Barta's bound for the Heisenberg model on a 16-site fragment of the honeycomb lattice

For 16 spins 1/2, H = Σ Sᵢ·Sⱼ over 18 bonds: 1–2, 1–4, 2–5, 3–4, 4–7, 5–6, 5–8, 6–9, 7–8, 7–12, 8–13, 9–10, 9–14, 11–12, 12–15, 13–14, 13–16, 15–16. Bound the lowest energy E with total Sᶻ = 0, and the step from E to the lowest energy with Sᶻ = 1.

Bounds are rounded outwards (lower ones down, upper ones up) unless marked “about”. Errors and the step's range come from the printed bounds.

Rotating the sublattice {1,3,5,7,9,11,13,15} by π about z (Marshall) makes every exchange element −1/2, so E ≥ min Hψ/ψ for any ψ > 0 on the 12,870 configurations with 8 spins down. By Lieb–Mattis the ground state has spin (8 − 8)/2 = 0, so E is its energy. If a counts antiparallel bonds, ψ = 1 has Hψ/ψ = 4.5 − a. As a is at most 18 and averages 18×2×8×8/(16×15) = 48/5, −13.5 ≤ E ≤ −5.100.

Take ψ = tᵃ with t = 1.31. Exchanging an antiparallel bond's spins adds −½t^(the change in a) to the diagonal energy. The worst configuration at each a:
a | configurations | down spins of the worst | Hψ/ψ
18 | 2 | {1,3,5,7,9,11,13,15} | −4.5 − ½(5t⁻² + 8t⁻³ + 5t⁻⁴) ≥ −8.585
16 | 18 | {2,3,5,7,9,11,13,15} | −3.5 − ½(t² + 1 + t⁻¹ + 5t⁻² + 5t⁻³ + 3t⁻⁴) ≥ −8.318
15 | 68 | {2,4,6,7,9,11,13,15} | −3 − ½(t + 3 + 3t⁻¹ + 5t⁻² + 3t⁻³) ≥ −8.425
14 | 244 | {1,3,5,8,9,11,13,15} | −2.5 − ½(t⁴ + 2 + 6t⁻¹ + 3t⁻² + 2t⁻³) ≥ −8.582
13 | 680 | {1,4,6,8,9,11,13,15} | −2 − ½(t² + t + 6 + 4t⁻¹ + t⁻²) ≥ −8.332
12 | 1290 | {1,3,5,8,10,11,13,15} | −1.5 − ½(t⁴ + t² + 2t + 2 + 4t⁻¹ + 2t⁻²) ≥ −8.250
11 | 2020 | {2,3,5,7,9,12,14,15} | −1 − ½(t³ + 3t² + 5 + 2t⁻¹) ≥ −7.962
10 | 2362 | {2,3,5,8,10,11,13,15} | −0.5 − ½(t⁴ + t³ + 3t² + t + 1 + 2t⁻¹ + t⁻²) ≥ −7.881
9 | 2292 | {2,5,7,8,10,12,14,15} | −½(t⁴ + t³ + 4t² + 1 + 2t⁻¹) ≥ −7.293
8 | 1856 | {1,4,6,7,9,12,14,15} | 0.5 − ½(t⁴ + 2t³ + 5t²) ≥ −7.511
7 | 1224 | {1,4,6,7,9,11,12,14} | 1 − ½(t⁴ + 3t³ + 3t²) ≥ −6.419
6 | 576 | {1,4,7,8,9,10,13,14} | 1.5 − ½(2t⁴ + 2t³ + 2t²) ≥ −5.410
5 | 188 | {3…10} | 2 − ½(2t⁴ + 3t³) ≥ −4.318
4 | 42 | {1…5,7,8,10} | 2.5 − ½(2t⁴ + t³ + t²) ≥ −2.428
3 | 8 | {1…8} | 3 − ½(2t⁴ + t³) ≥ −1.070
So E ≥ −8.585. Raising t worsens the row a = 14, and lowering it a = 18. Numerically, those values of a hold 18% and 9.6% of the true state's weight.

For comparison, H is the sum of the stars of 1, 2 and 3 bonds around {1,3,5,7,9,11,13,15}, with the minima −(1 + 2)/4, −(2 + 2)/4 and −(3 + 2)/4, so E ≥ −2×0.75 − 2×1 − 4×1.25 = −8.5.

The eigenvector certifies −7.32561 ≤ E ≤ −7.32560. Barta's and Rayleigh's bounds, each optimized, with parameters counted after symmetry and errors relative to that upper end:
  tᵃ (1 parameter): −8.582 (17%) and −6.985 (4.6%)
  a factor per bond (10 parameters, 0.1 s): −7.976 (8.9%) and −7.130 (2.7%)
  + pairs at distance 2 (25 parameters, 0.4 s): −7.890 (7.7%) and −7.195 (1.8%)
  + all pairs (56 parameters, 2 s): −7.599 (3.7%) and −7.270 (0.76%)
Rayleigh's best t is about 1.561, and at its unrounded value Barta's bound is about −12.4.

With 7 spins down, such functions give [−7.446, −7.091]. So by them alone the singlet–triplet gap lies between −7.446 + 7.27 = −0.176 and −7.091 + 7.599 = 0.508, which doesn't even show its sign. That sector's eigenvector certifies [−7.13214, −7.13213], and the two eigenvectors narrow the difference to [0.19346, 0.19348].